Where Temple's bound loses for ¹Σ⁺, ³Σ⁺ and ³Π in Li₃He⁹⁺ (line with spacings R, 3R/2 and R, R = 1 bohr)

Two electrons move in the continuum around fixed nuclei: Li(1), Li(2), Li(3) and He lie on a line in that order, with spacings R, 3R/2 and R, where R = 1. In atomic units Ĥ = h₁ + h₂ + 1/r₁₂, with h = −∇²/2 − 3/r_Li(1) − 3/r_Li(2) − 3/r_Li(3) − 2/r_He. Energies omit the nuclear repulsion, 6/1 + 9/1 + 9/1.5 + 6/2.5 + 9/2.5 + 6/3.5 ≈ 28.714. The point group is C∞v, of whose rotations about the z axis only multiples of 45° are used to sort the states. In each of the sectors ¹Σ⁺ (totally symmetric), ³Σ⁺ and ³Π (transforming like x), the levels are E₀ ≤ E₁ ≤ …, with each multiplet counted once. How is a trial function's residual spread over kinetic energy, and what does weighting it gain?

Bounds are rounded outwards (lower ones and ρ down, upper ones up), and gaps and percentages come from the printed numbers. Gaps, w and w·m are rounded up, and shares of ‖r‖² down.

Certified lower bounds on the levels of h include −10.607 (1σ), −9.710 (2σ), −8.546 (3σ), −5.828 (1π) and −5.059 (2π). Their sums bound the levels of Ĥ, as the repulsion is positive. Bazley's projection, 1/r₁₂ ≥ (Q r₁₂ Q)⁻¹ with Q spanned by the pairs of 29 orbitals, restores part of it:

sector | some low configurations without repulsion | Bazley's E₀ ≥ | Bazley's E₁ ≥
¹Σ⁺ | (1σ)² −21.214, 1σ 2σ −20.317, (2σ)² −19.420 | −19.974 | −19.526
³Σ⁺ | 1σ 2σ −20.317, 1σ 3σ −19.153, 2σ 3σ −18.256 | −19.749 | −18.288
³Π | 1σ 1π −16.435, 1σ 2π −15.666, 2σ 1π −15.538 | −15.681 | −15.062

For a normalized ψ of K symmetrized correlated Gaussians, λ = ⟨Ĥ⟩ is an upper bound and r = (Ĥ − λ)ψ is the residual. If λ < ρ ≤ E₁, then (Ĥ − E₀)(Ĥ − ρ) ≥ 0, which gives Temple's E₀ ≥ λ − ‖r‖²/(ρ − λ). Even with half its kinetic energy, h is certified to stay above −18. So with T the electrons' kinetic energy and any s > 0, Ĥ + c ≥ (T + s)/2 for c = 36 + s/2. Dividing the product by Ĥ + c discounts the residual's short wavelengths, and gives the weighted bound E₀ ≥ λ − μ(ρ + c)/(ρ − λ) for a certified μ ≥ 2⟨r|(T + s)⁻¹|r⟩. Both norms are rounded up far enough to cover the rounding of λ.

Both norms come from m(t) = ⟨r|exp(−tT)|r⟩, in which kinetic energies above about 1/t are damped: ‖r‖² = m(0), and μ must be at least 2∫exp(−st)m(t)dt over t > 0. That integrand is convex, so trapezoids overestimate it, and any μ ≥ Σ w·m will do. The weight w is exp(−st) times the lengths of the intervals beside t, with 2/s for the unbounded one. Each sector's first table has m for several bases, and that sum for the largest, all rounded up. Its second compares some smaller bases' gaps with their error, estimated by the height δ of their λ above the best one.

¹Σ⁺ has ρ = −19.526, s = 5 and c = 38.5:

t | m, K = 16 | m, K = 64 | m, K = 256 | w | w·m
0 | 28.8 | 9.63 | 1.54 | 5.00×10⁻⁶ | 7.70×10⁻⁶
5×10⁻⁶ | not computed | not computed | 0.219 | 2.00×10⁻⁵ | 4.38×10⁻⁶
2×10⁻⁵ | not computed | not computed | 0.0853 | 9.50×10⁻⁵ | 8.11×10⁻⁶
0.0001 | not computed | 2.28 | 0.0265 | 0.000480 | 1.28×10⁻⁵
0.0005 | 11.5 | 0.759 | 0.00755 | 0.00190 | 1.44×10⁻⁵
0.002 | 4.77 | 0.260 | 0.00230 | 0.00941 | 2.17×10⁻⁵
0.01 | 1.33 | 0.0589 | 0.000487 | 0.0457 | 2.23×10⁻⁵
0.05 | 0.283 | 0.00948 | 6.22×10⁻⁵ | 0.148 | 9.21×10⁻⁶
0.2 | 0.0448 | 0.000998 | 6.04×10⁻⁶ | 0.203 | 1.23×10⁻⁶

The sum is at most 0.000102. With μ = 0.000102 and λ = −19.89875 the gap is 0.000102·18.974/0.37275 ≤ 0.00520, against Temple's 1.54/0.37275 ≤ 4.14. So E₀ ∈ [−19.90395, −19.89875].

K | λ | δ | ‖r‖² | μ | Temple gap/δ | weighted gap/δ
8 | −19.542 | 0.357 | 31.7 | 0.293 | 5550 | 973
16 | −19.791 | 0.108 | 28.8 | 0.194 | 1006 | 129
32 | −19.872 | 0.0268 | 17.7 | 0.0537 | 1909 | 110

³Σ⁺ has ρ = −18.288, s = 10 and c = 41:

t | m, K = 16 | m, K = 64 | m, K = 256 | w | w·m
0 | 22.9 | 6.88 | 1.07 | 5.00×10⁻⁶ | 5.35×10⁻⁶
5×10⁻⁶ | not computed | not computed | 0.0816 | 2.00×10⁻⁵ | 1.64×10⁻⁶
2×10⁻⁵ | not computed | 2.48 | 0.0308 | 9.50×10⁻⁵ | 2.93×10⁻⁶
0.0001 | not computed | 0.878 | 0.00957 | 0.000480 | 4.60×10⁻⁶
0.0005 | 5.99 | 0.273 | 0.00276 | 0.00190 | 5.25×10⁻⁶
0.002 | 2.36 | 0.0883 | 0.000843 | 0.00932 | 7.86×10⁻⁶
0.01 | 0.701 | 0.0223 | 0.000189 | 0.0435 | 8.23×10⁻⁶
0.05 | 0.116 | 0.00352 | 2.30×10⁻⁵ | 0.116 | 2.67×10⁻⁶
0.2 | 0.0154 | 0.000365 | 2.14×10⁻⁶ | 0.0474 | 1.02×10⁻⁷

The sum is at most 3.87×10⁻⁵. With μ = 3.87×10⁻⁵ and λ = −19.724763 the gap is 3.87×10⁻⁵·22.712/1.436763 ≤ 0.000612, against Temple's 1.07/1.436763 ≤ 0.745. So E₀ ∈ [−19.725375, −19.724763].

K | λ | δ | ‖r‖² | μ | Temple gap/δ | weighted gap/δ
4 | −19.198 | 0.527 | 41.6 | 0.511 | 87 | 24
8 | −19.555 | 0.170 | 36.8 | 0.261 | 171 | 28
16 | −19.673 | 0.0518 | 22.9 | 0.0898 | 319 | 28
32 | −19.713 | 0.0118 | 14.3 | 0.0229 | 850 | 31
64 | −19.7232 | 0.00156 | 6.88 | 0.00353 | 3073 | 36

³Π has ρ = −15.062, s = 10 and c = 41 (its Gaussians also reach ³Φ, which Bazley's bound puts above −13.687):

t | m, K = 16 | m, K = 64 | m, K = 256 | w | w·m
0 | 12.5 | 4.47 | 0.936 | 2.00×10⁻⁵ | 1.88×10⁻⁵
2×10⁻⁵ | not computed | not computed | 0.0708 | 0.000100 | 7.08×10⁻⁶
0.0001 | not computed | 0.877 | 0.0258 | 0.000480 | 1.24×10⁻⁵
0.0005 | 4.10 | 0.281 | 0.00964 | 0.00190 | 1.84×10⁻⁵
0.002 | 1.77 | 0.113 | 0.00422 | 0.00932 | 3.94×10⁻⁵
0.01 | 0.551 | 0.0372 | 0.00143 | 0.0435 | 6.23×10⁻⁵
0.05 | 0.130 | 0.00715 | 0.000286 | 0.116 | 3.32×10⁻⁵
0.2 | 0.0185 | 0.000805 | 3.34×10⁻⁵ | 0.0474 | 1.59×10⁻⁶

The sum is at most 0.000194. With μ = 0.000194 and λ = −15.64799 the gap is 0.000194·25.938/0.58599 ≤ 0.00859, against Temple's 0.936/0.58599 ≤ 1.60. So E₀ ∈ [−15.65658, −15.64799].

K | λ | δ | ‖r‖² | μ | Temple gap/δ | weighted gap/δ
4 | −15.279 | 0.369 | 22.0 | 0.296 | 275 | 96
8 | −15.501 | 0.147 | 17.2 | 0.156 | 267 | 63
16 | −15.601 | 0.0470 | 12.5 | 0.0706 | 493 | 72

At most 2.72 m(t) of ‖r‖² can lie at kinetic energies T < 1/t, so the rest lies higher. That share is shown for the largest basis, using a lower bound on its ‖r‖². The table also gives the factors by which the error and the two norms fall as K grows, and the enclosure's width relative to the ionization energy (the ion's ground energy, from a separate trial function, less this level's upper bound: −10.593 + 19.898 = 9.305 for ¹Σ⁺, −10.593 + 19.724 = 9.131 for ³Σ⁺, −10.593 + 15.647 = 5.054 for ³Π).

sector | share of ‖r‖² | K | δ falls by | μ by | ‖r‖² by | width | seconds for the largest basis
¹Σ⁺ | 1 − 2.72·0.0853/1.53 ≥ 84% at T > 50000 | 8 → 32 | 13 | 5.5 | 1.8 | 0.056% | 51
³Σ⁺ | 1 − 2.72·0.0816/1.06 ≥ 79% at T > 200000 | 16 → 64 | 33 | 25 | 3.3 | 0.0067% | 47
³Π | 1 − 2.72·0.0708/0.934 ≥ 79% at T > 50000 | 4 → 16 | 7.9 | 4.2 | 1.8 | 0.17% | 67